Delsarte–Yudin bounds for 91 particles on the sphere S³ with the Yukawa repulsion exp(−6r)/r

N = 91 classical particles lie on the unit sphere in ℝ⁴, and r is the chord between two. The energy E sums exp(−6r)/r over all 4095 pairs, and E₀ is its minimum.

Bounds are rounded outwards (lower ones down, upper ones up). Gaps come from the printed bounds.

Write exp(−6r)/r as f(t), with t = x·y = 1 − r²/2. The zonal polynomials of S³ are P₁ = t, P₂ = (4t² − 1)/3, P₃ = 2t³ − t, P₄ = (16t⁴ − 12t² + 1)/5, P₅ = (16t⁵ − 16t³ + 3t)/3, P₆ = (64t⁶ − 80t⁴ + 24t² − 1)/7, … By the addition theorem, each structure factor S_k = 1 + (2/91) Σ_pairs P_k(t) is a sum of squares. For h = Σ c_k P_k,
E = 4140.5 c₀ − 45.5 h(1) + Σ_pairs (f − h) + 45.5 Σ_(k≥1) c_k S_k,
so E₀ ≥ 4140.5 c₀ − 45.5 h(1) if h ≤ f and c₁, c₂, … ≥ 0.

Where should h touch f? The uniform moments are ⟨t^j⟩ = 0, 1/4, 0, 1/8, 0, 5/64, 0, 7/128, 0, … If S₁ to S_m vanished, a particle's 90 partners would have Σ t^j = 91⟨t^j⟩ − 1 = −1, 87/4, −1, 83/8, −1, 391/64, −1, 509/128, −1, … up to j = m. Rule m, the Gauss or Radau quadrature for these sums, puts w partners at each root t of a polynomial. As f's derivatives are nonnegative, its Hermite interpolant there is an h ≤ f. Each has c_k ≥ 0, and proves E₀ ≥ 45.5 Σ w f. The last column is the rule's own 1 + Σ w P_(m+1)(t), which no real configuration can make negative. All entries are calculated from the unrounded t and w.
m | polynomial | t (w) | f(t) | lower bound | S_(m+1)
1 | 90t + 1 | −0.011 (90) | 0.0001385 | 0.5 | −29
2 | (t + 1)(356t − 83) | −1 (17.83), 0.233 (72.17) | 3.072×10⁻⁶, 0.0004787 | 1.5 | −32
3 | 344t² + 12t − 83 | −0.509 (44.42), 0.474 (45.58) | 1.712×10⁻⁵, 0.002073 | 4.3 | −16
4 | (t + 1)(498t² − 142t − 83) | −1 (6.29), −0.290 (49.54), 0.575 (34.17) | 3.072×10⁻⁶, 4.064×10⁻⁵, 0.004294 | 6.76 | −17
5 | 154t³ + 12t² − 73t − 2 | −0.715 (21.86), −0.027 (44.3), 0.665 (23.84) | 8.054×10⁻⁶, 0.0001284, 0.008969 | 9.99 | −10
6 | (t + 1)(1136t³ − 306t² − 426t + 51) | −1 (2.88), −0.554 (28.9), 0.114 (39.34), 0.709 (18.88) | 3.072×10⁻⁶, 1.446×10⁻⁵, 0.0002557, 0.01348 | 12.05 | −10
7 | 976t⁴ + 160t³ − 672t² − 60t + 51 | −0.818 (11.71), −0.342 (31.06), 0.251 (32.36), 0.745 (14.86) | 5.631×10⁻⁶, 3.291×10⁻⁵, 0.0005285, 0.01926 | 13.84 | −6.0
8 | (t + 1)(1360t⁴ − 224t³ − 816t² + 84t + 51) | −1 (1.49), −0.704 (16.86), −0.216 (30.61), 0.324 (28.05), 0.761 (13) | 3.072×10⁻⁶, 8.371×10⁻⁶, 5.538×10⁻⁵, 0.0008018, 0.02291 | 14.654 | −4.5
9 | 192t⁵ + 80t⁴ − 160t³ − 48t² + 24t + 3 | −0.884 (6.15), −0.563 (19.27), −0.110 (27.96), 0.371 (24.61), 0.770 (12.01) | 4.505×10⁻⁶, 1.398×10⁻⁵, 8.796×10⁻⁵, 0.001064, 0.02507 | 15.013 | 0
The rule for m = 10 is the same. Rule 9 has S₁₁ = 8.8, S₁₂ = 2.5, S₁₃ = −4.8, S₁₄ = 0.79, S₁₅ = 0.87.

For an explicit h of degree 5, round the nodes to −0.7, −0.7, 0, 0, 0.7, 0.7 (doubled where h is tangent). Calculated unrounded and shown to 5 decimals, f's divided differences are
order 0: 0.00001, 0.00001, 0.00015, 0.00015, 0.01237, 0.01237
order 1: 0.00003, 0.0002, 0.00069, 0.01747, 0.11647
order 2: 0.00024, 0.00071, 0.02397, 0.14143
order 3: 0.00067, 0.01661, 0.16781
order 4: 0.01139, 0.108
order 5: 0.06901
h = 0.00001 + 0.00003(t + 0.7) + 0.00024(t + 0.7)² + 0.00067(t + 0.7)²t + 0.01139(t + 0.7)²t² + 0.06901(t + 0.7)²t²(t − 0.7)
= 0.00015 + 0.00069t − 0.01691t² − 0.0172t³ + 0.05969t⁴ + 0.06901t⁵
= 0.00338 + 0.01366 P₁ + 0.02089 P₂ + 0.0259 P₃ + 0.01865 P₄ + 0.01294 P₅.
Here f − h = (t + 0.7)²t²(t − 0.7)² f⁽⁶⁾(ξ)/720 ≥ 0, h(1) = 0.0954 and E₀ ≥ 9.6.

Rule 9 violates S₁₃ ≥ 0. Linear programs go further, with h ≤ f proved in interval arithmetic.
degree | k > 9 held at S_k ≈ 0 | nearest shells t (w) with w ≥ 0.01, uncertified | lower bound | next S_k ≤ −0.002 (k ≤ 28) | seconds
13 | 13 | −0.045 (22.97), 0.385 (23.12), 0.771 (11.79) | 15.072 | S₁₄ = −2.8 | 0.09
14 | 13, 14 | 0.015 (16.91), 0.392 (22.23), 0.772 (11.73) | 15.084 | S₁₅ = −3.3 | 0.2
15 | 13, 14, 15 | 0.163 (12.32), 0.419 (18.4), 0.773 (11.49) | 15.137 | S₁₆ = −0.89 | 0.2
16 | 13, 14, 15, 16 | 0.194 (12.24), 0.424 (17.27), 0.773 (11.47) | 15.139 | S₁₇ = −0.73 | 0.2
28 | 13, 14, 15, 16, 17, 25, 26 | 0.239 (11.85), 0.434 (15.49), 0.774 (11.42) | 15.147 | – | 0.2

The best of 1000 numerical descents has, numerically, 25 kinds of site, with t from −0.953 to 0.824. Its verified energy gives 15.147 ≤ E₀ ≤ 15.427. Relative to the upper bound, the gap is 97% at degree 1, 90% at 2, 72% at 3, 56% at 4, 35% at 5, 22% at 6, 10% at 7, 5.0% at 8, 2.7% at 9, 2.3% at 13, 2.2% at 14, 1.9% at 15, 1.9% at 16 and 1.8% at 28.

Of the remaining gap of 0.280, Σ (f − h) supplies 54.9% (all shares are uncertified, and from unrounded values). Here the trial's pairs are assigned to the relaxed optimum's nearest shell in t, for the first 7 of 9:
r | partners, relaxed | partners, trial | share of gap
0.673 | 11.4 | 11.87 | 50.5%
1.064 | 15.5 | 16 | 1.8%
1.234 | 11.8 | 12 | 0.2%
1.434 | 8.43 | 8 | under 0.1%
1.531 | 16.4 | 15.71 | under 0.1%
1.659 | 4.40 | 4.66 | under 0.1%
1.754 | 10.1 | 10.02 | under 0.1%
The S_k supply 45.1%, with 15.2% from those that the next table leaves out. Forbidding P_k at degree 28 adds the last column to the relative gap. A 0 means zero within the solvers' tolerance.
k | c_k | relaxed S_k | trial S_k | share of gap | loss
1 | 0.0226 | 0 | 4.4×10⁻⁶ | under 0.1% | 98%
2 | 0.0388 | 0 | 0.00017 | 0.1% | 92%
7 | 0.0194 | 0 | 0.0084 | 2.7% | 18%
8 | 0.00924 | 0 | 0.064 | 9.7% | 7.0%
9 | 0.00349 | 0 | 0.23 | 13.0% | 2.0%
10 | 0 | 1.8 | 2.2 | 0% | 0
11 | 0 | 5.7 | 4.7 | 0% | 0
12 | 0 | 1.1 | 0.86 | 0% | 0
17 | 0.000263 | 0 | 1.0 | 4.4% | 0.025%

No slack term can exceed the gap, so a ground state has every r ≥ 0.32 (by interval bounds on the last f − h; the trial's least is 0.593) and S₁ ≤ 0.280/(45.5c₁) ≤ 0.28, or |Σx| ≤ 5.1.